Does a stack of three dielectric layers reflect at every angle up to 90°?

An infinite stack of period 1 has thicknesses d = 0.7, 0.1 and 0.2 and permittivities ε = 2, 2.5 and 8. Let ν be the period over the vacuum wavelength, and λ = (2πν)². Light that has angle θ in vacuum obeys −(p u′)′ = λ w u, with p = 1 and w = ε − sin²θ for TE waves, or p = 1/ε and w = 1 − sin²θ/ε for TM waves. The first gap runs from ν₁ to ν₂. Is any frequency in it for both polarizations and all θ ≤ 90°?

Bounds are rounded outwards (lower ones down, upper ones up). Percentages come from the printed numbers.

As θ grows w falls, so by min–max every edge rises, and only ν₂ at 0° and ν₁ at 90° matter. At 0° the two polarizations have the same bands, so start there with TE. The edges are the two lowest antiperiodic eigenvalues λⱼ = 1/xⱼ, and by Hadamard's theorem the period's transfer matrix has (2 + tr T)/4 = Π(1 − λxⱼ). A layer with r = d/p, m = wd and φ² = λrm multiplies (u, pu′) by [[cos φ, r sin φ/φ], [−λm sin φ/φ, cos φ]]. The running product T is a power series with exact rational coefficients, shown here cut short and rounded:

through layer | r | m | T₁₁ | T₁₂ | T₂₁ | T₂₂
1 | 0.7 | 1.4 | 1 − 0.49λ + 0.040017λ² | 0.7 − 0.11433λ | −1.4λ + 0.22867λ² | 1 − 0.49λ + 0.040017λ²
2 | 0.1 | 0.25 | 1 − 0.6425λ + 0.069618λ² | 0.8 − 0.1725λ | −1.65λ + 0.36971λ² | 1 − 0.6775λ + 0.075480λ²
3 | 0.2 | 1.6 | 1 − 1.1325λ + 0.26823λ² | 1 − 0.44667λ | −3.25λ + 1.7470λ² | 1 − 2.1175λ + 0.53241λ²

The full, unrounded product has
(2 + tr T)/4 ≈ 1 − 0.8125 λ + 0.2001599 λ² − 0.01957160 λ³ + 0.001024982 λ⁴ − 3.341390×10⁻⁵ λ⁵ + …

The xⱼ are the Green's operator's eigenvalues, all positive, and Newton's identities give its traces sₙ = Σ xⱼⁿ:
s₁ = Σr Σm/4 = 1×3.25/4 = 0.8125
s₂ ≈ 0.8125 s₁ − 0.2001599 × 2 ≈ 0.2598365
s₃ ≈ 0.8125 s₂ − 0.2001599 s₁ + 0.01957160 × 3 ≈ 0.1072020
s₄ ≈ 0.8125 s₃ − 0.2001599 s₂ + 0.01957160 s₁ − 0.001024982 × 4 ≈ 0.04689477
s₅ ≈ 0.8125 s₄ − 0.2001599 s₃ + 0.01957160 s₂ − 0.001024982 s₁ + 3.341390×10⁻⁵ × 5 ≈ 0.02106415

Since x₁ ≤ s₁, ν₁ ≥ 0.176 (Lyapunov, Krein). The ratio sₙ/sₙ₋₁ bounds x₁ from below, being a weighted mean of the xⱼ. Likewise the roots of (s₃ − xs₂)(s₅ − xs₄) = (s₄ − xs₃)² are Ritz values, and bound x₁ and x₂ from below. From these s₂ to s₅, x² − 0.643885x + 0.0851728 ≈ 0, so x₁ ≥ 0.45786 and x₂ ≥ 0.186. Each leaves less of s₅ for the other: x₁⁵ + x₂⁵ ≤ s₅, with x₂ ≤ x₁, gives x₁ ≤ 0.46110 and x₂ ≤ 0.249. The exact traces confirm all four. Without rounding, in terms of ν = 1/(2π√x), and ending at other traces, against a true gap of about 0.10989 (uncertified, from the roots of 2 + tr T):

last trace | ν₁ | ν₂ | share of the gap proved
1 | ≥ 0.176 | ≥ 0.249 | none
2 | [0.222, 0.282] | ≥ 0.265 | none
3 | [0.230, 0.248] | ≥ 0.275 | 24.6%
4 | [0.2333, 0.2391] | [0.289, 0.564] | 45.4%
5 | [0.23438, 0.23521] | [0.319, 0.370] | 76.2%
6 | [0.234610, 0.234677] | [0.3386, 0.3480] | 94.6%
7 | [0.2346309, 0.2346357] | [0.3435, 0.3451] | 99.1%
8 | [0.2346323, 0.2346328] | [0.34437, 0.34461] | 99.9%
9 | [0.2346325, 0.2346326] | [0.344499, 0.344535] | 99.98%

For TM at 90°:

through layer | r | m | T₁₁ | T₁₂ | T₂₁ | T₂₂
1 | 1.4 | 0.35 | 1 − 0.245λ + 0.010004λ² | 1.4 − 0.11433λ | −0.35λ + 0.028583λ² | 1 − 0.245λ + 0.010004λ²
2 | 0.25 | 0.06 | 1 − 0.34λ + 0.019216λ² | 1.65 − 0.18671λ | −0.41λ + 0.046058λ² | 1 − 0.3365λ + 0.018921λ²
3 | 1.6 | 0.175 | 1 − 1.136λ + 0.17439λ² | 3.25 − 1.0308λ | −0.585λ + 0.171125λ² | 1 − 0.76525λ + 0.11545λ²

The full, unrounded product has
(2 + tr T)/4 ≈ 1 − 0.4753125 λ + 0.07245891 λ² − 0.004411556 λ³ + 0.0001438906 λ⁴ − 2.920418×10⁻⁶ λ⁵ + …

s₁ = Σr Σm/4 = 3.25×0.585/4 = 0.4753125
s₂ ≈ 0.4753125 s₁ − 0.07245891 × 2 ≈ 0.08100415
s₃ ≈ 0.4753125 s₂ − 0.07245891 s₁ + 0.004411556 × 3 ≈ 0.01729633
s₄ ≈ 0.4753125 s₃ − 0.07245891 s₂ + 0.004411556 s₁ − 0.0001438906 × 4 ≈ 0.003872995
s₅ ≈ 0.4753125 s₄ − 0.07245891 s₃ + 0.004411556 s₂ − 0.0001438906 s₁ + 2.920418×10⁻⁶ × 5 ≈ 0.0008911732

From these s₂ to s₅, x² − 0.357013x + 0.0284186 ≈ 0, so x₁ ≥ 0.23720 and x₂ ≥ 0.119. Then x₁ ≤ 0.24414 and x₂ ≤ 0.170. The exact traces confirm all four. Without rounding, in terms of ν = 1/(2π√x), and ending at other traces, against a true gap of about 0.09109:

last trace | ν₁ | ν₂ | share of the gap proved
1 | ≥ 0.230 | ≥ 0.326 | none
2 | [0.298, 0.386] | ≥ 0.354 | none
3 | [0.312, 0.345] | ≥ 0.359 | 15.4%
4 | [0.318, 0.335] | [0.366, 0.809] | 34.0%
5 | [0.3221, 0.3268] | [0.386, 0.460] | 65.0%
6 | [0.32362, 0.32417] | [0.407, 0.421] | 90.9%
7 | [0.323814, 0.323863] | [0.4137, 0.4157] | 98.6%
8 | [0.3238317, 0.3238359] | [0.41475, 0.41503] | 99.8%
9 | [0.3238332, 0.3238336] | [0.414897, 0.414937] | 99.97%

So ν₁ at 90° lies in [0.3238332, 0.3238336] for TM, and nine traces likewise put it in [0.2643, 0.2644] for TE, against [0.344499, 0.344535] for ν₂ at 0°. Hence 0.3238336 < ν < 0.344499 is in the gap throughout, which is 19% of the gap proved at 0°.